9 repelling beads joined by 8 springs into a tree

Classical beads a to i move in three dimensions. Each of the springs ab, bc, bi, cd, de, dg, dh, ef has the energy r²/2, and each of the 36 pairs of beads adds 1/r², r being their distance. Springs can cross. Enclose the lowest energy E₀.

Bounds are rounded outwards (lower ones down, upper ones up), the best c down, and energies in other dimensions up. Unless stated otherwise, gaps come from the printed bounds.

For any w > 0, 1/r² ≥ m(w) − wr²/2 with m = √(2w), and equality at w = 2/r⁴. Giving each pair a weight w leaves Σ m(w) plus a quadratic form in the positions, with the matrix Ω = L − L(w), where L is the springs' graph Laplacian and L(w) that of the weights. So Ω ⪰ 0 proves E₀ ≥ Σ m(w).

Equal weights. The degrees are 1, 3, 2, 4, 2, 1, 1, 1, 1, and det(λ − L) = λ(λ − 1)²(λ⁶ − 14λ⁵ + 72λ⁴ − 168λ³ + 178λ² − 74λ + 9). Its lowest nonzero root, 0.20426, must cover the eigenvalue 9w of L(w), so w = 0.02269 (rounded down) and E₀ ≥ 7.66.

Paths. There are 8, 11, 8, 7, 2 pairs at graph distances D = 1, 2, 3, 4, 5. Try w = c/D⁴. By Cauchy–Schwarz a pair's r² is at most D times the sum of r² along a shortest path, so it loads each spring there by c/D³, shared equally among such paths. The loads, divided by c, are
cd: 1 + 4/8 + 6/27 + 7/64 + 2/125 = 1.8476
de: 1 + 4/8 + 4/27 + 3/64 + 2/125 = 1.711
bc: 1 + 3/8 + 5/27 + 7/64 + 2/125 = 1.6856
dg dh: 1 + 3/8 + 2/27 + 2/64 = 1.4803
ab bi: 1 + 2/8 + 1/27 + 3/64 + 1/125 = 1.3419
ef: 1 + 1/8 + 3/27 + 1/64 + 2/125 = 1.2677
Loads up to 1 keep Ω ⪰ 0, so c ≈ 0.5412. The unrounded c gives m ≈ 1.0404, 0.2601, 0.1156, 0.0650, 0.0416 and E₀ ≥ 12.64. Testing Ω directly allows c = 0.641, for 13.76.

Free weights. E is convex in the Gram matrix of the beads, so its minimum in 8 dimensions is easy to find, and its unrounded distances give the best w, here rounded down.
pairs | D | r | w | m | r in 3D
ab bi | 1 | 1.300 | 0.7 | 1.18322 | 1.30
bc | 1 | 1.405 | 0.513 | 1.01292 | 1.41
cd | 1 | 1.470 | 0.428 | 0.92520 | 1.47
de | 1 | 1.427 | 0.482 | 0.98184 | 1.43
dg dh | 1 | 1.348 | 0.606 | 1.10091 | 1.35
ef | 1 | 1.264 | 0.782 | 1.25060 | 1.26
ac ci | 2 | 2.420 | 0.0583 | 0.34147 | 2.42
ai | 2 | 2.078 | 0.107 | 0.46260 | 2.07
bd | 2 | 2.874 | 0.0292 | 0.24166 | 2.88
ce | 2 | 2.519 | 0.0496 | 0.31496 | 2.52
cg ch | 2 | 2.309 | 0.0703 | 0.37497 | 2.31
df | 2 | 2.690 | 0.0381 | 0.27604 | 2.69
eg eh | 2 | 2.211 | 0.0837 | 0.40915 | 2.21
gh | 2 | 2.114 | 0.1 | 0.44721 | 2.11
ad di | 3 | 3.800 | 0.00959 | 0.13849 | 3.80
be | 3 | 3.821 | 0.00938 | 0.13697 | 3.82
bg bh | 3 | 3.559 | 0.0124 | 0.15748 | 3.56
cf | 3 | 3.690 | 0.0107 | 0.14629 | 3.69
fg fh | 3 | 3.302 | 0.0168 | 0.18330 | 3.30
ae ei | 4 | 4.689 | 0.00413 | 0.09088 | 4.69
ag ah gi hi | 4 | 4.419 | 0.00524 | 0.10237 | 4.17–4.67
bf | 4 | 4.893 | 0.00348 | 0.08343 | 4.89
af fi | 5 | 5.699 | 0.00189 | 0.06148 | 5.70
Ω has the diagonal 0.109, 1.02, 0.742, 1.792, 0.501, 0.128, 0.1, 0.1, 0.109, and exact elimination finds only the positive pivots 0.109, 0.191, 0.155, 0.277, 0.196, 0.0004, 0.0002, 0.0002. So E₀ ≥ 14.771. Weights of 14 digits (<0.01 s) give 14.7799, and with the best of 150 descents in 3D,
14.7799 ≤ E₀ ≤ 14.7826.

Relative to the upper bound, the gap is 48% with equal weights, 14% with paths, 6.9% with the best c and 0.018% with free weights. The relaxed optimum spans 4 dimensions (numerically), with Σx² = 33.4, 5.88, 2.24, 2.16 along its principal axes. The trial has Σx² = 33.4, 5.92, 4.37. Of the gap, from unrounded values, 0.2% is the quadratic form Ω, and the tangents lose 99.8%, led by the row of ag (99.0%). The best energies found in 1D (18.9587) and in 2D (14.9451) obey the same bound.